Raising a lower bound with T1 and T2 operators, a few at a time: 8 electrons in 7 orbitals of the molecule CON(O)O

The molecule CH₅NO₃ (SMILES CON(O)O, with its heavy atoms numbered from the left). Bond lengths in Å: C–O2 1.41; C–H7, C–H8 1.09. We keep 8 electrons in 7 localized RHF/6-31G* orbitals, and freeze the other 34. Filled in the mean field: 1 = σ(C–O2), 2 = σ(C–H7), 3 = σ(C–H8), 4 = p(O2). Empty: 5 = σ*(C–O2), 6 = σ*(C–H7), 7 = σ*(C–H8).

Let a_p and b_p remove an up and a down electron from orbital p, and E_pq = a_p†a_q + b_p†b_q. Then H = Σ h_pq E_pq + ½ Σ (pq|rs) (E_pq E_rs − δ_qr E_ps) is defined by these rounded integrals, with h_pq = h_qp and (pq|rs) = (qp|rs) = (rs|pq). Any others are set to zero. That can drop small repulsion integrals, apart from their mean field, which we add to h. With that and the rounding, this H is only a model of the active space. Energies are in millihartree.
h11 = −4647, h22 = −3538, h33 = −3538, h44 = −3701, h55 = −3447, h66 = −2676, h77 = −2676, h12 = −112, h13 = −112, h15 = 132, h16 = −22, h17 = −22, h23 = −146, h24 = 87, h25 = −104, h26 = −430, h27 = −34, h34 = −87, h35 = −104, h36 = −34, h37 = −430, h46 = −39, h47 = 39, h56 = −46, h57 = −46, h67 = 67
(11|11) = 846, (11|22) = 388, (11|33) = 388, (11|44) = 654, (11|55) = 688, (11|66) = 396, (11|77) = 396, (22|22) = 704, (22|33) = 408, (22|44) = 285, (22|55) = 443, (22|66) = 638, (22|77) = 414, (33|33) = 704, (33|44) = 285, (33|55) = 443, (33|66) = 414, (33|77) = 638, (44|44) = 770, (44|55) = 537, (44|66) = 291, (44|77) = 291, (55|55) = 653, (55|66) = 449, (55|77) = 449, (66|66) = 631, (66|77) = 419, (77|77) = 631
(14|14) = 64, (15|15) = 171, (23|23) = 16, (25|25) = 26, (26|26) = 156, (27|27) = 20, (35|35) = 26, (36|36) = 20, (37|37) = 156, (45|45) = 24, (56|56) = 26, (57|57) = 26, (67|67) = 21
(11|12) = 16, (11|13) = 16, (11|15) = −113, (11|24) = −15, (11|25) = 39, (11|26) = 86, (11|27) = −12, (11|34) = 15, (11|35) = 39, (11|36) = −12, (11|37) = 86, (11|46) = 19, (11|47) = −19, (11|56) = 21, (11|57) = 21, (11|67) = −26, (22|14) = −17, (22|15) = 80, (22|16) = 23, (22|23) = 19, (22|35) = −15, (22|36) = 29, (22|37) = 95, (22|46) = −21, (22|56) = 13, (22|57) = −27, (33|14) = 17, (33|15) = 80, (33|17) = 23, (33|23) = 19, (33|25) = −15, (33|26) = 95, (33|27) = 29, (33|47) = 21, (33|56) = −27, (33|57) = 13, (44|15) = −171, (44|16) = −12, (44|17) = −12, (44|25) = 28, (44|26) = 42, (44|35) = 28, (44|37) = 42, (44|46) = 45, (44|47) = −45, (44|56) = 17, (44|57) = 17, (44|67) = −17, (55|12) = 12, (55|13) = 12, (55|15) = −23, (55|25) = 23, (55|26) = 108, (55|35) = 23, (55|37) = 108, (55|67) = −21, (66|15) = 80, (66|16) = 17, (66|23) = 12, (66|36) = 21, (66|37) = 99, (66|46) = −22, (66|57) = −20, (77|15) = 80, (77|17) = 17, (77|23) = 12, (77|26) = 99, (77|27) = 21, (77|47) = 22, (77|56) = −20
(12|25) = 14, (12|56) = 12, (13|35) = 14, (13|57) = 12, (14|45) = −32, (14|56) = −12, (14|57) = 12, (15|26) = 33, (15|37) = 33, (15|46) = −23, (15|47) = 23, (16|56) = 14, (17|57) = 14, (23|27) = 15, (23|36) = 15, (23|67) = 14, (25|56) = 22, (26|37) = 41, (27|36) = 14, (27|67) = 17, (35|57) = 22, (36|67) = 17

E₀ is the lowest energy of this finite-basis H for 8 electrons with total spin 0. ⟨H⟩ is linear in the moments γ_pq = ⟨E_pq⟩ and Γ(pq|rs) = ⟨E_pq E_rs⟩ − δ_qr γ_ps, the spin-free one- and two-electron reduced density matrices (RDMs). As H is real, we can take the state to be real, with γ_pq = γ_qp and Γ(pq|rs) = Γ(rs|pq) = Γ(qp|sr). Minimizing ⟨H⟩ over all values of the moments that meet a chosen set of necessary conditions is a semidefinite program, and gives a lower bound (the variational 2-RDM method, or bootstrap).

Our operators are the excitations E_pq, the triplet excitations M_pq = √6 b_p†a_q, the singlet pairs S_pq = b_q a_p + b_p a_q, the triplet pairs T_pq = √6 a_q a_p, the hole pairs S† and T†, and c_p = √2 a_p and c†. The square roots only clear fractions. Averaging a state over all directions of its spin leaves γ and Γ unchanged, so we always do so, for trial states too. Then γ and Γ determine the averages of our operators' products, through ⟨a_p†a_q⟩ = γ_pq/2, ⟨a_p†b_r†b_s a_q⟩ = [2Γ(pq|rs) + Γ(ps|rq)]/6 and ⟨a_p†a_r†a_s a_q⟩ = [Γ(pq|rs) − Γ(ps|rq)]/6, and the same with a and b exchanged.

The N-representability conditions that we impose are:
- Sum rules, two for the number of electrons and one for the total spin: Σ γ_pp = 8, Σ_r Γ(pq|rr) = 7γ_pq and Σ_r Γ(pr|rq) = −2γ_pq.
- The square O†O has ⟨O†O⟩ ≥ 0 for every real combination O of the operators in a chosen basis, so that their moment matrix ⟨A†B⟩ is positive semidefinite. It has a block for each type of operator, and the constant 1 counts as type E. Complete blocks give the P (S, T), Q (S†, T†) and G (E, M) conditions.

For a cubic operator O, the three-body terms cancel in the anticommutator {O†, O} = O†O + OO†, which we take as its square. So ⟨{O†, O}⟩ ≥ 0 is one more condition on the same moments (Erdahl). Cubic operators in the basis get blocks of their own, with entries ⟨{A†, B}⟩. The blocks Ec and Ma hold the products E_pq c_r (spin 1/2) and M_pq a_r (spin 3/2), and if complete they give the T2 condition. Sc and Ta hold S_pq c_r (spin 1/2) and T_pq a_r (spin 3/2), and give T1. Not all are independent, as S_pq c_r + S_qr c_p + S_rp c_q = 0.

This H is small enough to diagonalize, so we do that first. To make a trial state, we take the main kets of the exact lowest state, and optimize and round their amplitudes. This trial state, which we don't normalize, gives an upper bound. In its kets, pq creates the singlet pair a_p†b_q† + a_q†b_p†, and pp creates a_p†b_p†.
ψ = 1000|11 22 33 44⟩ − 89|11 22 44 77⟩ − 89|11 33 44 66⟩ − 78|22 33 44 55⟩ − 14|11 22 33 55⟩ − 12|11 22 44 55⟩ − 12|11 33 44 55⟩ − 12|15 22 37 44⟩ − 12|15 26 33 44⟩ + 11|11 23 44 67⟩ + 11|15 22 33 46⟩ − 11|15 22 33 47⟩ + 9|11 44 66 77⟩ − 8|11 22 44 66⟩ − 8|11 26 37 44⟩ − 8|11 33 44 77⟩ − 7|11 22 33 46⟩ + 7|11 22 33 47⟩ + 7|22 44 55 77⟩ + 7|33 44 55 66⟩ + 6|15 22 33 44⟩ − 5|11 23 44 66⟩ − 5|11 23 44 77⟩ − 4|11 22 34 77⟩ + 4|11 24 33 66⟩ − 4|12 33 44 55⟩ − 4|12 33 44 66⟩ − 4|13 22 44 55⟩ − 4|13 22 44 77⟩ − 2|22 33 46 55⟩ + 2|22 33 47 55⟩ + 2|26 37 44 55⟩ − |11 22 35 46⟩ + |11 22 35 47⟩ − |11 22 37 44⟩ − |11 22 37 46⟩ + |11 22 37 55⟩ − |11 22 44 57⟩ + |11 22 55 77⟩ − |11 23 44 55⟩ − |11 25 33 46⟩ + |11 25 33 47⟩ + |11 25 44 77⟩ − |11 26 33 44⟩ + |11 26 33 47⟩ + |11 26 33 55⟩ + |11 33 55 66⟩ + |11 35 44 66⟩ + |11 44 55 66⟩ + |11 44 55 77⟩ + |12 33 44 56⟩ − |12 33 44 67⟩ + |13 22 44 57⟩ − |13 22 44 67⟩ − |15 22 46 77⟩ + |15 26 44 77⟩ + |15 33 47 66⟩ + |15 37 44 66⟩ − |22 33 44 56⟩ − |22 33 44 57⟩ + |22 37 44 55⟩ + |26 33 44 55⟩ + |27 36 44 55⟩ − |44 55 66 77⟩
Its energy is U ≈ −18401.818, and its correlation energy, counted from its first ket, is 50. The orbitals hold 1.99, 1.98, 1.98, 2.00, 0.02, 0.02 and 0.02 electrons, each rounded separately. By the gap we mean U minus the lower bound, and by a gain or loss a rise or fall of the lower bound. We also use E₀ to judge our progress and decide when to stop.

We start with every linear and quadratic operator in the basis. The bound is then −18405.23.

At each step we look for single operators or small groups that would rule out the current minimizer, and shortlist them, mainly by cheap estimates that use ψ. We try each candidate by solving again, and keep the one that raises the bound most per operator. Those that we show or work through are picked afterwards: the winner, and a sample that favours large gains and violations. Choices are made before rounding, and ties or very near ties are broken arbitrarily. Gains, losses and computed bounds follow from the rounded gaps, so a very small gain or loss shows as zero. Moments, matrix entries, weights and other diagnostics are each rounded from unrounded values, so they can disagree in the last digits, or show as zero when small. Numbers are computed in floating point unless they are called proved. Proved bounds are rounded outwards, and the windows between them come from the printed numbers, as do percentages. By the minimizer we mean the optimal moments, taken near their analytic centre if they aren't unique.

The dual solution is a certificate: it writes ⟨H⟩ as the bound plus nonnegative terms, such as weighted squares. A term's slack is its value in ψ, so the slacks add up to the gap and show where the bound, or ψ, falls short. In a tight certificate, an operator's square can therefore have a large weight only if the operator nearly annihilates ψ. A certificate's split into squares isn't unique, so squares that we quote in different places can come from different splits.

Step 1. The gap is 3.41. We try 19 candidates, and show 7.
Slack in each block or other part of the certificate, leaving out any that rounds to zero: E 1.89, M 0.64, S 0.26, S† 0.41, T† 0.21.
Terms with most slack, taking at most one from each block: the square of E32 − E23 + 0.8 E76 − 0.8 E67 + … with weight 35 has 0.6; the square of M22 − M33 + 0.66 M66 − 0.65 M77 + … with weight 28 has 0.31.
The off-diagonal moments that lower the minimizer's energy most, relative to ψ, are Γ(26|26) = −0.186 (−0.176 in ψ; coefficient 156 in ⟨H⟩, counting every term with this moment), Γ(37|37) = −0.186 (−0.176 in ψ; coefficient 156 in ⟨H⟩) and Γ(15|15) = −0.158 (−0.155 in ψ; coefficient 171 in ⟨H⟩).
Gains from some candidates: E27c3 → 0.00; E72c6 → 0.00; M22a6 and M32a7 → 0.21; M22a6, M32a7 and M33a6 → 0.27; M23a6 and M33a7 → 0.21; S27c3 → 0.00; S55c3 and S77c3 → 0.06.
A larger group can help where its members can't. So when progress is slow, we may also add many of a block's operators at once, and repeatedly drop those that the certificate needs least. Of the groups along the way that are small enough for one step (never over 14) and keep over 15% of the gain that the pruning starts with, we take the one that gains most per operator. Blocks that are hardly violated or lack fewer than four operators are left out. A dash means that the operators added gain too little to be worth pruning, or that pruning left no such group. In blocks Ec, Ma and Sc the pruning starts from only 64 of the missing operators.
block | lowest eigenvalue if complete | missing operators | gain from all | group left by pruning | its gain | per operator
Ec | −0.021 | 343 | 3.26 | – | – | –
Ma | −0.014 | 147 | 2.66 | M23a6, M32a6, M33a7 | 0.34 | 0.11
Sc | −0.017 | 147 | 2.43 | S11c2, S11c3, S27c3, S36c2, S55c2, S55c3, S66c2, S66c3, S67c2, S67c3, S77c2, S77c3 | 0.84 | 0.070
Ta | −0.0044 | 35 | 0.39 | T12a4, T13a4, T23a5, T23a6, T23a7, T24a6, T25a6, T26a7, T34a7, T35a6, T35a7, T36a7 | 0.22 | 0.018
We keep M23a6, M32a6 and M33a7.

If a square averages to −v at the minimizer, forcing it up to zero should raise the bound by about kv²/2, where k is its stiffness. A new operator often gains more than that, since it allows other squares too. One extra solve gives the stiffness of every square: 1/k = gᵀ(∇²Φ)⁻¹g, where g is the gradient of that average with respect to the independent moments, and Φ = −μ Σ log det is the interior-point solver's barrier, summed over the blocks and scalar inequalities, at the central path's point with μ = gap/200.

Step 2. The gap is 3.07. We try 30 candidates, and show 9.
The minimizer has Γ(77|77) = 0.0188 (0.0161 in ψ). For A = M33a7, B = M73a7, C = M32a6 and D = M23a6,
⟨{A†, A}⟩ = 3γ33 − 3Γ(33|33) − Γ(33|77) − 2Γ(37|73) = 0.00280
⟨{A†, B}⟩ = 3γ37 − 3Γ(33|37) − 3Γ(37|77) = −0.00104, ⟨{B†, B}⟩ = 3γ77 − Γ(33|77) − 2Γ(37|73) − 3Γ(77|77) = 0.0019
⟨{A†, C}⟩ = Γ(23|67) − Γ(27|63) = −0.00111, ⟨{B†, C}⟩ = 0, ⟨{C†, C}⟩ = 3γ33 − 2Γ(22|33) + Γ(22|66) − Γ(23|32) − Γ(26|62) − 2Γ(33|66) − Γ(36|63) = 0.0057
⟨{A†, D}⟩ = −2Γ(23|76) − Γ(26|73) = 0.0142, ⟨{B†, D}⟩ = −Γ(26|77) − 2Γ(27|76) = 0.0008, ⟨{C†, D}⟩ = −3Γ(23|23) = −0.0156, ⟨{D†, D}⟩ = 3γ22 − 2Γ(22|33) − 2Γ(22|66) − Γ(23|32) − Γ(26|62) + Γ(33|66) − Γ(36|63) = 0.091
So O = A + 0.5B − 0.4C − 0.2D has ⟨{O†, O}⟩ = −0.00066, against 0.0016 in ψ.
Adding M73a7 would give the enlarged matrix the lowest eigenvalue −0.00050, whose eigenvector's square has stiffness 78000, which suggests a gain of 0.01. It gains 0.03.
Other candidates:
add | lowest eigenvector of the enlarged matrix | eigenvalue −v | eigenvector's square in ψ | k | kv²/2 | gain
E72c6 | E72c6 | −0.0017 | 0.0027 | 9200 | 0.01 | 0.01
M22a3 | 0.8 M22a3 − 0.6 M33a7 + 0.3 M32a6 + 0.1 M23a6 | −0.00054 | 0.0021 | 20000 | <0.01 | 0.00
M22a7 | 0.9 M22a7 − 0.3 M33a7 + 0.3 M23a6 + 0.2 M32a6 | −0.0034 | 0.0017 | 15000 | 0.09 | 0.10
M23a5 | 0.9 M33a7 − 0.4 M32a6 − 0.2 M23a6 + 0.07 M23a5 | −0.00026 | 0.0013 | 110000 | <0.01 | 0.01
M51a5 | M51a5 | −0.0011 | 0.00010 | 27000 | 0.02 | 0.02
M73a4 | 0.9 M33a7 − 0.4 M32a6 − 0.2 M23a6 + 0.006 M73a4 | −0.00019 | 0.00093 | 380000 | 0.01 | 0.01
S36c2 | S36c2 | −0.0035 | 0.0021 | 7800 | 0.05 | 0.03
T23a6, T23a7 | 0.8 T23a6 + 0.6 T23a7 | −0.0037 | 0.00035 | 5400 | 0.04 | 0.04
We keep M22a7, which takes two electrons from σ(C–H7) and σ*(C–H8) and puts one into σ(C–H7).

Step 3. The gap is 2.974. We try 48 candidates, and show 5.
Gains from some candidates: E72c6 → 0.041; M21a6, M22a5 and M72a6 → 0.065; M22a5 and M72a6 → 0.047; S15c3, S27c3 and S77c3 → 0.029; S36c2 → 0.049.
We again add many operators at once and prune them. In blocks Ec, Ma and Sc the pruning starts from only 64 of the missing operators.
block | lowest eigenvalue if complete | missing operators | gain from all | group left by pruning | its gain | per operator
Ec | −0.024 | 343 | 2.824 | E22c7, E27c2, E33c6, E36c3, E56c2, E57c3, E72c6 | 0.125 | 0.018
Ma | −0.016 | 143 | 2.222 | M12a6, M13a7, M21a6, M22a5, M31a7, M33a5, M61a2, M71a3 | 0.434 | 0.054
Sc | −0.018 | 147 | 1.992 | S11c2, S27c3, S36c2, S55c2, S66c2, S67c3, S77c2 | 0.290 | 0.041
Ta | −0.0072 | 35 | 0.543 | T23a6, T23a7, T24a6, T25a6, T25a7, T26a7, T34a7, T35a6, T35a7, T36a7 | 0.231 | 0.023
We keep M12a6, M13a7, M21a6, M22a5, M31a7, M33a5, M61a2 and M71a3.

Step 4. The gap is 2.540. We try 48 candidates, and show 6.
Slack by part: E 1.08, M 0.36, S 0.11, S† 0.35, T† 0.24, Ma 0.40.
Gains from some candidates: M11a5 → 0.045; M52a4 → 0.062; M72a6 → 0.041; S35c7, S36c2 and S66c2 → 0.052; S36c2 → 0.024; T23a6 and T23a7 → 0.058.
We again add many operators at once and prune them. In blocks Ec, Ma and Sc the pruning starts from only 64 of the missing operators.
block | lowest eigenvalue if complete | missing operators | gain from all | group left by pruning | its gain | per operator
Ec | −0.018 | 343 | 2.390 | E11c6, E11c7, E22c5, E22c6, E25c2, E33c5, E33c7, E35c3, E44c7, E62c2, E63c7, E72c6, E73c3 | 0.042 | 0.0032
Ma | −0.012 | 135 | 1.788 | M22a6, M23a7, M24a6, M32a7, M34a7, M62a4, M73a4, M73a7 | 0.262 | 0.033
Sc | −0.013 | 147 | 1.558 | S17c5, S22c4, S22c7, S23c6, S25c6, S26c7, S33c7, S36c2, S66c3, S66c4, S67c2, S77c3 | 0.177 | 0.015
Ta | −0.0066 | 35 | 0.365 | T23a6, T23a7 | 0.058 | 0.029
We keep M52a4, which takes two electrons from σ(C–H7) and p(O2) and puts one into σ*(C–O2).

Step 5. The gap is 2.478. We try 48 candidates, and show 8.
Terms with most slack: the square of E77 + 0.98 E33 − 0.86 E66 − 0.84 E22 + … with weight 67 has 0.31; the square of M12a6 + 0.99 M13a7 + 0.36 M21a6 + 0.35 M31a7 + … with weight 55 has 0.21.
(a) The minimizer has γ36 = 0.004 (0.000 in ψ; coefficient −68 in ⟨H⟩) and Γ(33|66) = 0.031 (0.035 in ψ). For A = S36c2, B = S66c2 and C = S37c2,
⟨{A†, A}⟩ = 4 − 2γ22 − 2γ33 − 2γ66 + Γ(22|33) + Γ(22|66) + 2Γ(33|66) + 2Γ(36|63) = −0.0025
⟨{A†, B}⟩ = −4γ36 + 2Γ(22|36) + 4Γ(36|66) = −0.0023, ⟨{B†, B}⟩ = 8 − 4γ22 − 8γ66 + 4Γ(22|66) + 4Γ(66|66) = 0.003
⟨{A†, C}⟩ = −2γ67 + Γ(22|67) + 2Γ(33|67) + 2Γ(36|73) = −0.002, ⟨{B†, C}⟩ = 4Γ(36|76) = 0, ⟨{C†, C}⟩ = 4 − 2γ22 − 2γ33 − 2γ77 + Γ(22|33) + Γ(22|77) + 2Γ(33|77) + 2Γ(37|73) = 0.01
So O = A + 0.3B + 0.2C has ⟨{O†, O}⟩ = −0.0040, against 0.0021 in ψ.
Adding S36c2, S37c2 and S66c2 would give eigenvalue −0.0039 and stiffness 6700, so we expect 0.051. They gain 0.053, and separately they gain 0.027, 0.000 and 0.000.
(b) For A = M13a7, B = M31a7, C = M71a3 and D = M53a4,
⟨{A†, A}⟩ = 3γ11 − 2Γ(11|33) − 2Γ(11|77) − Γ(13|31) − Γ(17|71) + Γ(33|77) − Γ(37|73) = 0.00206
⟨{A†, B}⟩ = −3Γ(13|13) = −0.0057, ⟨{B†, B}⟩ = 3γ33 − 2Γ(11|33) + Γ(11|77) − Γ(13|31) − Γ(17|71) − 2Γ(33|77) − Γ(37|73) = 0.079
⟨{A†, C}⟩ = 3Γ(17|17) = 0.014, ⟨{B†, C}⟩ = −3Γ(37|37) = 0.544, ⟨{C†, C}⟩ = 3γ77 + Γ(11|33) − 2Γ(11|77) − Γ(13|31) − Γ(17|71) − 2Γ(33|77) − Γ(37|73) = 5.91
⟨{A†, D}⟩ = −2Γ(15|47) − Γ(17|45) = 0.084, ⟨{B†, D}⟩ = 0, ⟨{C†, D}⟩ = 2Γ(14|57) + Γ(17|54) = 0.00, ⟨{D†, D}⟩ = 3γ55 + Γ(33|44) − 2Γ(33|55) − Γ(34|43) − Γ(35|53) − 2Γ(44|55) − Γ(45|54) = 5.90
So O = A + 0.2B − 0.02C − 0.014D has ⟨{O†, O}⟩ = −0.00080, against 0.0017 in ψ.
Adding M53a4 would give eigenvalue −0.0010 and stiffness 75000, so we expect 0.038. It gains 0.066.
(c) The minimizer has Γ(33|66) = 0.031 (0.035 in ψ) and γ66 = 0.0198 (0.0184 in ψ). For A = S36c2,
⟨{A†, A}⟩ = 4 − 2γ22 − 2γ33 − 2γ66 + Γ(22|33) + Γ(22|66) + 2Γ(33|66) + 2Γ(36|63) = −0.0025
So O = A has ⟨{O†, O}⟩ = −0.0025, against 0.0021 in ψ.
Adding S36c2 would give eigenvalue −0.0025 and stiffness 8200, so we expect 0.026. It gains 0.027.
Gains from other candidates: M11a5 → 0.042; M22a3, M52a6 and M72a6 → 0.130; M72a6 → 0.042; S23c6 and S26c3 → 0.027; T23a6 and T23a7 → 0.066.
We keep M53a4, which takes two electrons from σ(C–H8) and p(O2) and puts one into σ*(C–O2).

Step 6. The gap is 2.412. We try 52 candidates, and show 11.
(a) The minimizer has Γ(66|77) = 0.010 (0.001 in ψ). For A = M72a6, B = M22a3 and C = M75a6,
⟨{A†, A}⟩ = 3γ77 + Γ(22|66) − 2Γ(22|77) − Γ(26|62) − Γ(27|72) − 2Γ(66|77) − Γ(67|76) = −0.0013
⟨{A†, B}⟩ = −Γ(23|67) − 2Γ(27|63) = 0.0033, ⟨{B†, B}⟩ = 3γ22 − 3Γ(22|22) − Γ(22|33) − 2Γ(23|32) = 0.001
⟨{A†, C}⟩ = Γ(25|66) − 2Γ(25|77) − Γ(26|65) − Γ(27|75) = 0.007, ⟨{B†, C}⟩ = 0, ⟨{C†, C}⟩ = 3γ77 + Γ(55|66) − 2Γ(55|77) − Γ(56|65) − Γ(57|75) − 2Γ(66|77) − Γ(67|76) = 0.05
So O = A − 0.6B − 0.1C has ⟨{O†, O}⟩ = −0.0058, against 0.0036 in ψ.
Adding M22a3, M72a6 and M75a6 would give eigenvalue −0.0052 and stiffness 6500, so we expect 0.088. They gain 0.136, and separately they gain 0.001, 0.042 and 0.002.
(b) The minimizer has γ66 = 0.0198 (0.0184 in ψ) and Γ(33|66) = 0.031 (0.035 in ψ). For A = T23a6 and B = T23a7,
⟨{A†, A}⟩ = 6 − 3γ22 − 3γ33 − 3γ66 + Γ(22|33) + Γ(22|66) − Γ(23|32) − Γ(26|62) + Γ(33|66) − Γ(36|63) = −0.002
⟨{A†, B}⟩ = −3γ67 + Γ(22|67) − Γ(26|72) + Γ(33|67) − Γ(36|73) = −0.0049, ⟨{B†, B}⟩ = 6 − 3γ22 − 3γ33 − 3γ77 + Γ(22|33) + Γ(22|77) − Γ(23|32) − Γ(27|72) + Γ(33|77) − Γ(37|73) = 0.001
So O = A + 0.7B has ⟨{O†, O}⟩ = −0.0084, against 0.00050 in ψ.
Adding T23a6 and T23a7 would give eigenvalue −0.0058 and stiffness 4300, so we expect 0.072. They gain 0.071, and separately they gain 0.018 and 0.000.
(c) The minimizer has Γ(11|55) = 0.0062 (0.0043 in ψ). For A = M11a5, B = M22a5 and C = M33a5,
⟨{A†, A}⟩ = 3γ11 − 3Γ(11|11) − Γ(11|55) − 2Γ(15|51) = 0.0005
⟨{A†, B}⟩ = −Γ(11|22) − 2Γ(12|21) = −0.0017, ⟨{B†, B}⟩ = 3γ22 − 3Γ(22|22) − Γ(22|55) − 2Γ(25|52) = 0.007
⟨{A†, C}⟩ = −Γ(11|33) − 2Γ(13|31) = −0.0019, ⟨{B†, C}⟩ = −Γ(22|33) − 2Γ(23|32) = −0.0037, ⟨{C†, C}⟩ = 3γ33 − 3Γ(33|33) − Γ(33|55) − 2Γ(35|53) = 0.007
So O = A + 0.4B + 0.4C has ⟨{O†, O}⟩ = −0.0013, against 0.00084 in ψ.
Adding M11a5 would give eigenvalue −0.0015 and stiffness 36000, so we expect 0.041. It gains 0.037.
Gains from other candidates: E63c6, E66c3 and E72c6 → 0.042; M11a3 → 0.014; M22a3, M72a6 and M72a7 → 0.125; M32a3, M32a5 and M63a7 → 0.079; M72a6 → 0.042; M73a7 → 0.034; S36c2 → 0.029; T13a6, T15a6 and T15a7 → 0.032.
We keep M22a3, M72a6 and M75a6. Since M75a6 takes an electron from the nearly empty σ*(C–O2), and its adjoint takes an electron from the nearly empty σ*(C–H8), both nearly annihilate ψ, and its square averages to only 0.052 there. The new certificate has M75a6 in the square of M72a6 − 0.89 M22a3 + 0.44 M12a6 − 0.13 M75a6 + …, with weight 21.

Step 7. The gap is 2.276. We try 48 candidates, and show 9.
(a) The minimizer has Γ(77|77) = 0.0182 (0.0161 in ψ) and γ17 = 0.0009 (0.0000 in ψ; coefficient −44 in ⟨H⟩). For A = M73a7, B = M22a3 and C = M13a7,
⟨{A†, A}⟩ = 3γ77 − Γ(33|77) − 2Γ(37|73) − 3Γ(77|77) = 0.0015
⟨{A†, B}⟩ = Γ(22|77) + 2Γ(27|72) = −0.0023, ⟨{B†, B}⟩ = 3γ22 − 3Γ(22|22) − Γ(22|33) − 2Γ(23|32) = 0.0016
⟨{A†, C}⟩ = 3γ17 − Γ(13|37) − 2Γ(17|33) − 3Γ(17|77) = 0.0018, ⟨{B†, C}⟩ = 2Γ(12|27) + Γ(17|22) = 0, ⟨{C†, C}⟩ = 3γ11 − 2Γ(11|33) − 2Γ(11|77) − Γ(13|31) − Γ(17|71) + Γ(33|77) − Γ(37|73) = 0.003
So O = A + 0.8B − 0.5C has ⟨{O†, O}⟩ = −0.0022, against 0.0042 in ψ.
Adding M73a7 would give eigenvalue −0.0021 and stiffness 13000, so we expect 0.029. It gains 0.055.
(b) The minimizer has Γ(66|66) = 0.0181 (0.0161 in ψ) and Γ(55|66) = 0.008 (0.001 in ψ). For A = M65a6, B = M72a6, C = M75a6 and D = M21a6,
⟨{A†, A}⟩ = 3γ66 − Γ(55|66) − 2Γ(56|65) − 3Γ(66|66) = 0.00387
⟨{A†, B}⟩ = −2Γ(25|67) − Γ(27|65) = −0.00022, ⟨{B†, B}⟩ = 3γ77 + Γ(22|66) − 2Γ(22|77) − Γ(26|62) − Γ(27|72) − 2Γ(66|77) − Γ(67|76) = 0.0022
⟨{A†, C}⟩ = 3γ67 − 2Γ(55|67) − Γ(56|75) − 3Γ(66|67) = −0.00965, ⟨{B†, C}⟩ = Γ(25|66) − 2Γ(25|77) − Γ(26|65) − Γ(27|75) = 0.0059, ⟨{C†, C}⟩ = 3γ77 + Γ(55|66) − 2Γ(55|77) − Γ(56|65) − Γ(57|75) − 2Γ(66|77) − Γ(67|76) = 0.0461
⟨{A†, D}⟩ = −Γ(12|65) − 2Γ(15|62) = −0.0125, ⟨{B†, D}⟩ = −3Γ(12|72) = 0.0002, ⟨{C†, D}⟩ = −Γ(12|75) − 2Γ(15|72) = 0.0007, ⟨{D†, D}⟩ = 3γ22 − 2Γ(11|22) + Γ(11|66) − Γ(12|21) − Γ(16|61) − 2Γ(22|66) − Γ(26|62) = 0.081
So O = A − 0.5B + 0.3C + 0.15D has ⟨{O†, O}⟩ = −0.00067, against 0.0088 in ψ.
Adding M65a6 would give eigenvalue −0.0014 and stiffness 3600, so we expect 0.004. It gains 0.016.
Gains from other candidates: M11a3 → 0.014; M11a5, M61a5 and M71a5 → 0.071; M55a6 → 0.013; M62a6 → 0.028; M72a7 → 0.013; S27c3, S36c2 and S66c2 → 0.027; T23a6 and T23a7 → 0.035.
We keep M73a7, which takes two electrons from σ(C–H8) and σ*(C–H8) and puts one into σ*(C–H8).

Step 8. The gap is 2.221. We try 48 candidates, and show 7.
add | eigenvector | −v | in ψ | k | kv²/2 | gain
M32a3, M32a5, M63a7 | 0.6 M32a3 + 0.4 M22a3 − 0.4 M33a5 + 0.3 M63a7 + … | −0.0031 | 0.0032 | 6800 | 0.033 | 0.078
M42a4 | 0.8 M72a6 − 0.4 M22a3 − 0.3 M42a4 + 0.2 M22a7 + … | −0.00071 | 0.0018 | 17000 | 0.004 | 0.013
M63a7 | 0.6 M33a5 − 0.5 M63a7 − 0.5 M33a7 + 0.3 M22a5 + … | −0.0018 | 0.0018 | 5600 | 0.009 | 0.031
M72a3 | 0.6 M33a7 − 0.5 M22a7 − 0.5 M32a6 − 0.009 M72a3 + … | −0.00041 | 0.0011 | 140000 | 0.012 | 0.028
S35c7, S36c7 | 0.7 S36c7 − 0.7 S35c7 | −0.0030 | 0.0018 | 3200 | 0.014 | 0.015
T13a6, T15a6, T15a7 | 0.7 T15a6 − 0.7 T15a7 + 0.1 T13a6 | −0.0028 | 0.00091 | 3400 | 0.013 | 0.013
T23a6, T23a7 | 0.7 T23a6 + 0.7 T23a7 | −0.0045 | 0.00024 | 3900 | 0.039 | 0.035
We keep M63a7, which takes two electrons from σ(C–H8) and σ*(C–H8) and puts one into σ*(C–H7). Since M63a7 takes an electron from the nearly empty σ*(C–H8), and its adjoint puts an electron into the nearly full σ(C–H8), both nearly annihilate ψ, and its square averages to only 0.0030 there. The new certificate has M63a7 in the square of M33a7 − 0.68 M32a6 + 0.57 M72a6 − 0.5 M22a7 + 0.23 M63a7 + …, with weight 38, and its cross terms with M63a7 supply 8.9 of the coefficient 58 of Γ(22|36) in ⟨H⟩.

Step 9. The gap is 2.190. We try 48 candidates, and show 8.
add | eigenvector | −v | in ψ | k | kv²/2 | gain
M11a3 | 0.5 M33a7 − 0.5 M22a3 + 0.4 M13a7 − 0.3 M11a3 + … | −0.00061 | 0.0020 | 21000 | 0.004 | 0.010
M11a5 | 0.7 M11a5 + 0.4 M33a5 + 0.4 M22a5 − 0.3 M13a7 + … | −0.0011 | 0.00053 | 24000 | 0.015 | 0.032
M23a7 | 0.6 M22a7 + 0.6 M23a7 − 0.3 M13a7 − 0.2 M22a3 + … | −0.0022 | 0.0018 | 7400 | 0.018 | 0.028
M32a3, M32a5 | 0.7 M32a3 + 0.5 M22a3 + 0.2 M13a7 − 0.2 M33a5 + … | −0.0028 | 0.0036 | 6100 | 0.024 | 0.047
M72a3 | 0.6 M33a7 − 0.5 M22a7 − 0.5 M32a6 − 0.008 M72a3 + … | −0.00039 | 0.00093 | 150000 | 0.011 | 0.028
S35c7, S36c7 | 0.7 S36c7 − 0.7 S35c7 | −0.0028 | 0.0018 | 3300 | 0.013 | 0.014
S35c7, S36c7, S67c3 | 0.7 S36c7 − 0.7 S35c7 − 0.2 S67c3 | −0.0031 | 0.0020 | 2900 | 0.014 | 0.016
T23a6, T23a7 | 0.8 T23a6 + 0.7 T23a7 | −0.0039 | 0.00025 | 4000 | 0.030 | 0.025
We keep M11a5, which takes two electrons from σ(C–O2) and σ*(C–O2) and puts one into σ(C–O2). The new certificate has M11a5 in the square of M12a6 + 0.96 M13a7 − 0.39 M11a5 + 0.23 M21a6 + …, with weight 59, and its cross terms with M11a5 supply 21 of the coefficient 24 of Γ(12|65) in ⟨H⟩.

Step 10. The gap is 2.158. We try 48 candidates, and show 12.
(a) The minimizer has Γ(22|23) = 0.0025 (0.0009 in ψ; coefficient 38 in ⟨H⟩). For A = M22a7, B = M23a7 and C = M23a6,
⟨{A†, A}⟩ = 3γ22 − 3Γ(22|22) − Γ(22|77) − 2Γ(27|72) = 0.0066
⟨{A†, B}⟩ = −3Γ(22|23) + Γ(23|77) − Γ(27|73) = −0.0028, ⟨{B†, B}⟩ = 3γ22 − 2Γ(22|33) − 2Γ(22|77) − Γ(23|32) − Γ(27|72) + Γ(33|77) − Γ(37|73) = 0.0019
⟨{A†, C}⟩ = Γ(23|76) − Γ(26|73) = −0.0234, ⟨{B†, C}⟩ = −2Γ(22|67) − Γ(26|72) + Γ(33|67) − Γ(36|73) = 0.0001, ⟨{C†, C}⟩ = 3γ22 − 2Γ(22|33) − 2Γ(22|66) − Γ(23|32) − Γ(26|62) + Γ(33|66) − Γ(36|63) = 0.093
So O = A + 0.8B + 0.2C has ⟨{O†, O}⟩ = −0.0023, against 0.0031 in ψ.
Adding M23a7 would give eigenvalue −0.0022 and stiffness 7800, so we expect 0.019. It gains 0.030.
(b) The minimizer has γ66 = 0.0200 (0.0184 in ψ) and γ77 = 0.0197 (0.0184 in ψ). For A = T23a6 and B = T23a7,
⟨{A†, A}⟩ = 6 − 3γ22 − 3γ33 − 3γ66 + Γ(22|33) + Γ(22|66) − Γ(23|32) − Γ(26|62) + Γ(33|66) − Γ(36|63) = −0.0003
⟨{A†, B}⟩ = −3γ67 + Γ(22|67) − Γ(26|72) + Γ(33|67) − Γ(36|73) = −0.0040, ⟨{B†, B}⟩ = 6 − 3γ22 − 3γ33 − 3γ77 + Γ(22|33) + Γ(22|77) − Γ(23|32) − Γ(27|72) + Γ(33|77) − Γ(37|73) = 0.001
So O = A + 0.9B has ⟨{O†, O}⟩ = −0.0067, against 0.00044 in ψ.
Adding T23a6 and T23a7 would give eigenvalue −0.0038 and stiffness 3900, so we expect 0.028. They gain 0.023, and separately they gain 0.000 and 0.000.
Gains from other candidates: M13a6 → 0.007; M32a3, M32a5 and M52a5 → 0.057; M32a7 and M33a6 → 0.041; M33a6 → 0.024; M43a7 → 0.011; M51a5 → 0.027; M55a6 → 0.012; M62a7 → 0.022; M72a3 → 0.027; S67c3, S77c2 and S77c3 → 0.016.
We keep M23a7, which takes two electrons from σ(C–H8) and σ*(C–H8) and puts one into σ(C–H7).

Step 11. The gap is 2.128. We try 48 candidates, and show 11.
(a) The minimizer has Γ(22|23) = 0.0023 (0.0009 in ψ; coefficient 38 in ⟨H⟩). For A = M22a7, B = M23a7, C = M23a6 and D = M72a3,
⟨{A†, A}⟩ = 3γ22 − 3Γ(22|22) − Γ(22|77) − 2Γ(27|72) = 0.00693
⟨{A†, B}⟩ = −3Γ(22|23) + Γ(23|77) − Γ(27|73) = −0.00151, ⟨{B†, B}⟩ = 3γ22 − 2Γ(22|33) − 2Γ(22|77) − Γ(23|32) − Γ(27|72) + Γ(33|77) − Γ(37|73) = 0.0031
⟨{A†, C}⟩ = Γ(23|76) − Γ(26|73) = −0.02327, ⟨{B†, C}⟩ = −2Γ(22|67) − Γ(26|72) + Γ(33|67) − Γ(36|73) = 0.0005, ⟨{C†, C}⟩ = 3γ22 − 2Γ(22|33) − 2Γ(22|66) − Γ(23|32) − Γ(26|62) + Γ(33|66) − Γ(36|63) = 0.0922
⟨{A†, D}⟩ = −3Γ(27|37) = −0.047, ⟨{B†, D}⟩ = 3Γ(27|27) = −0.064, ⟨{C†, D}⟩ = 3Γ(26|27) = 0.002, ⟨{D†, D}⟩ = 3γ77 + Γ(22|33) − 2Γ(22|77) − Γ(23|32) − Γ(27|72) − 2Γ(33|77) − Γ(37|73) = 5.89
So O = A + 0.6B + 0.25C + 0.01D has ⟨{O†, O}⟩ = −0.00060, against 0.0020 in ψ.
Adding M72a3 would give eigenvalue −0.00091 and stiffness 51000, so we expect 0.021. It gains 0.045.
(b) The minimizer has γ66 = 0.0201 (0.0184 in ψ) and Γ(22|67) = −0.0038 (−0.0017 in ψ; coefficient 0 in ⟨H⟩). For A = T23a6 and B = T23a7,
⟨{A†, A}⟩ = 6 − 3γ22 − 3γ33 − 3γ66 + Γ(22|33) + Γ(22|66) − Γ(23|32) − Γ(26|62) + Γ(33|66) − Γ(36|63) = 0.000
⟨{A†, B}⟩ = −3γ67 + Γ(22|67) − Γ(26|72) + Γ(33|67) − Γ(36|73) = −0.0043, ⟨{B†, B}⟩ = 6 − 3γ22 − 3γ33 − 3γ77 + Γ(22|33) + Γ(22|77) − Γ(23|32) − Γ(27|72) + Γ(33|77) − Γ(37|73) = 0.000
So O = A + B has ⟨{O†, O}⟩ = −0.0086, against 0.00047 in ψ.
Adding T23a6 and T23a7 would give eigenvalue −0.0045 and stiffness 4200, so we expect 0.043. They gain 0.034, and separately they gain 0.000 and 0.000.
Gains from other candidates: M23a5 → 0.016; M32a7 and M33a6 → 0.047; M32a7, M33a6 and M65a6 → 0.051; M52a6 → 0.022; M62a7 → 0.032; M72a7 → 0.011; S27c3, S36c2 and S66c2 → 0.016; T15a6 and T15a7 → 0.007; T23a6, T23a7 and T25a7 → 0.049.
We keep M72a3, which takes two electrons from σ(C–H7) and σ(C–H8) and puts one into σ*(C–H8).

Step 12. The gap is 2.083. We try 30 candidates, and show 10.
add | eigenvector | −v | in ψ | k | kv²/2 | gain
M22a6 | 0.6 M22a6 + 0.4 M12a6 − 0.3 M22a7 − 0.3 M32a6 + … | −0.00076 | 0.0012 | 22000 | 0.006 | 0.016
M26a7 | 0.6 M73a7 − 0.5 M72a6 − 0.5 M63a7 − 0.014 M26a7 + … | −0.00061 | 0.0025 | 22000 | 0.004 | 0.015
M32a7 | 0.8 M33a7 + 0.4 M23a7 − 0.3 M32a6 + 0.2 M32a7 + … | −0.0013 | 0.00092 | 43000 | 0.036 | 0.068
M33a6 | 0.5 M33a6 + 0.5 M32a6 − 0.4 M33a7 + 0.3 M33a5 + … | −0.0016 | 0.0016 | 13000 | 0.017 | 0.057
M42a6 | 0.6 M72a6 + 0.5 M42a6 − 0.4 M12a6 + 0.3 M33a7 + … | −0.00075 | 0.0020 | 15000 | 0.004 | 0.015
M43a7 | 0.6 M43a7 − 0.4 M63a7 − 0.4 M73a7 + 0.4 M13a7 + … | −0.0013 | 0.0021 | 8000 | 0.007 | 0.015
M52a6 | 0.7 M72a6 − 0.5 M22a3 + 0.4 M52a6 − 0.2 M12a6 + … | −0.0010 | 0.0026 | 13000 | 0.007 | 0.021
M62a6 | 0.6 M12a6 − 0.5 M62a6 + 0.3 M72a6 + 0.3 M32a6 + … | −0.0013 | 0.0021 | 11000 | 0.009 | 0.026
T23a6, T23a7 | 0.7 T23a7 + 0.7 T23a6 | −0.0043 | 0.00023 | 4200 | 0.039 | 0.031
T23a6, T23a7, T25a7 | 0.8 T23a7 + 0.6 T23a6 − 0.1 T25a7 | −0.0051 | 0.00091 | 4400 | 0.057 | 0.047
We keep M32a7, which takes two electrons from σ(C–H7) and σ*(C–H8) and puts one into σ(C–H8).

Step 13. The gap is 2.015. We try 48 candidates, and show 10.
add | eigenvector | −v | in ψ | k | kv²/2 | gain
M11a3 | 0.7 M33a7 + 0.4 M23a7 − 0.3 M11a3 + 0.2 M13a7 + … | −0.00068 | 0.0013 | 22000 | 0.005 | 0.012
M22a6 | 0.7 M22a6 − 0.4 M23a7 + 0.3 M12a6 + 0.3 M72a6 + … | −0.0015 | 0.0012 | 20000 | 0.023 | 0.047
M33a6 | 0.7 M33a6 + 0.3 M33a5 − 0.3 M63a7 + 0.3 M32a6 + … | −0.0025 | 0.0016 | 7200 | 0.023 | 0.030
M42a6 | 0.6 M72a6 + 0.6 M42a6 − 0.4 M12a6 − 0.2 M22a3 + … | −0.00087 | 0.0022 | 12000 | 0.005 | 0.014
M62a6, M73a6 | 0.7 M62a6 − 0.5 M12a6 − 0.3 M63a7 − 0.3 M32a6 + … | −0.0023 | 0.0018 | 9200 | 0.024 | 0.038
M63a6 | 0.6 M22a3 − 0.5 M63a7 − 0.4 M63a6 + 0.4 M73a7 + … | −0.0011 | 0.0014 | 10000 | 0.006 | 0.018
M72a5 | 0.7 M22a5 + 0.5 M33a5 − 0.3 M22a7 − 0.1 M72a5 + … | −0.00068 | 0.0021 | 24000 | 0.006 | 0.013
S27c3, S36c2, S66c2 | 0.7 S36c2 − 0.6 S27c3 + 0.4 S66c2 | −0.0016 | 0.0018 | 8200 | 0.010 | 0.011
T23a6, T23a7 | 0.7 T23a7 + 0.7 T23a6 | −0.0041 | 0.00024 | 4200 | 0.035 | 0.029
T23a6, T23a7, T25a7 | 0.8 T23a7 + 0.6 T23a6 − 0.1 T25a7 | −0.0050 | 0.0011 | 4500 | 0.056 | 0.048
We keep M22a6, which takes two electrons from σ(C–H7) and σ*(C–H7) and puts one into σ(C–H7).

In tables, O combines the new operators, and perhaps some already in the basis, so that its square has a negative average at the minimizer.

Steps 14 to 17, showing only what we keep:
step | gap | add | O | ⟨{O†, O}⟩ | in ψ | gain
14 | 1.968 | M62a6 | M22a6 + M62a6 − 0.6 M32a6 − 0.5 M12a6 − 0.1 M32a7 | −0.0016 | 0.0046 | 0.041
15 | 1.927 | M62a3 | M22a6 − 0.4 M23a7 + 0.3 M62a6 − 0.2 M32a7 + 0.13 M23a6 + 0.02 M62a3 | −0.00026 | 0.0012 | 0.038
16 | 1.889 | M33a6 | M33a6 − 0.8 M63a7 − 0.3 M62a6 + 0.2 M32a7 + 0.2 M33a5 | −0.0023 | 0.0038 | 0.040
17 | 1.849 | M72a7, M73a6 | M72a7 − 0.7 M62a6 + 0.5 M72a6 + 0.3 M73a6 | −0.0056 | 0.0029 | 0.060

At steps 2, 8 and 10 we also tried adding many operators at once and pruning them, but got no better small group. With 29 operators added, the bound is −18403.607 and the gap is 1.789. We stop here to keep the program small.

To judge what completing one block would gain, we can add up kv²/2 over the negative eigenvectors that it would have at the last minimizer:
block | lowest eigenvalue | Σ kv²/2 | gain
Ma | −0.0081 | 1.5 | 1.037
Sc | −0.0090 | 1.1 | 0.855
Ta | −0.0043 | 0.18 | 0.197
Completing every cubic block would leave a gap of 0.149.

To see which of the first 16 choices still matter, we take each out of the final basis in turn:
operators | gain when added | loss if removed now
M23a6, M32a6, M33a7 | 0.34 | 0.225
M22a7 | 0.10 | 0.028
M12a6, M13a7, M21a6, M22a5, M31a7, M33a5, M61a2, M71a3 | 0.434 | 0.732
M52a4 | 0.062 | 0.091
M53a4 | 0.066 | 0.091
M22a3, M72a6, M75a6 | 0.136 | 0.116
M73a7 | 0.055 | 0.051
M63a7 | 0.031 | 0.048
M11a5 | 0.032 | 0.036
M23a7 | 0.030 | 0.102
M72a3 | 0.045 | 0.050
M32a7 | 0.068 | 0.123
M22a6 | 0.047 | 0.110
M62a6 | 0.041 | 0.089
M62a3 | 0.038 | 0.057
M33a6 | 0.040 | 0.041

Call an orbital full if it holds over 1.5 electrons in ψ, empty if under 0.5, and otherwise half-full. This is what the bound loses when a whole class of operators is taken out of the basis, leaving aside the constant and any linear operators:
block | takes electrons from | puts them into | operators | loss
Ma | empty, full | full | 15 | 1.54
Ma | full, full | full | 1 | 0.055
Ma | full, full | empty | 6 | 0.607
Ma | empty, full | empty | 6 | 0.284
Ma | empty, empty | empty | 1 | 0.020

The sum-of-squares certificate for the conditions that we chose, rounded to rational numbers and verified in exact arithmetic, proves E₀ ≥ −18403.607. These are some of its main squares:
weight | operator | slack
536 | E15 + 0.34 E22 + 0.34 E33 − 1.59 + … | 0.15
427 | E37 + 0.11 E26 + 0.1 E55 − 0.14 + … | 0.08
408 | E26 + 0.09 E62 + 0.09 E55 − 0.21 + … | 0.08
85 | M13a7 + 0.99 M12a6 − 0.3 M11a5 + 0.25 M31a7 + … | 0.14
57 | M33a7 − 0.6 M32a6 − 0.32 M22a6 − 0.27 M23a6 + … | 0.05
43 | M22a6 − 0.71 M23a7 + 0.49 M62a6 − 0.33 M33a6 + … | 0.06
To see why E26 and E62 go together, note that E26|11 33 44 66⟩ = E62|11 22 33 44⟩. These kets have amplitudes −89 and 1000 in ψ, so they cancel in E26 + 0.089 E62. Its square averages to 0.0028 in ψ, against 0.019 for E26 alone.

With the trial state, we have proved −18403.607 ≤ E₀ ≤ −18401.818, a window of 1.789, or 3.6% of ψ's correlation energy. Our earlier diagonalization gave E₀ ≈ −18401.932, so the lower bound is off by 1.675 and the upper by 0.114.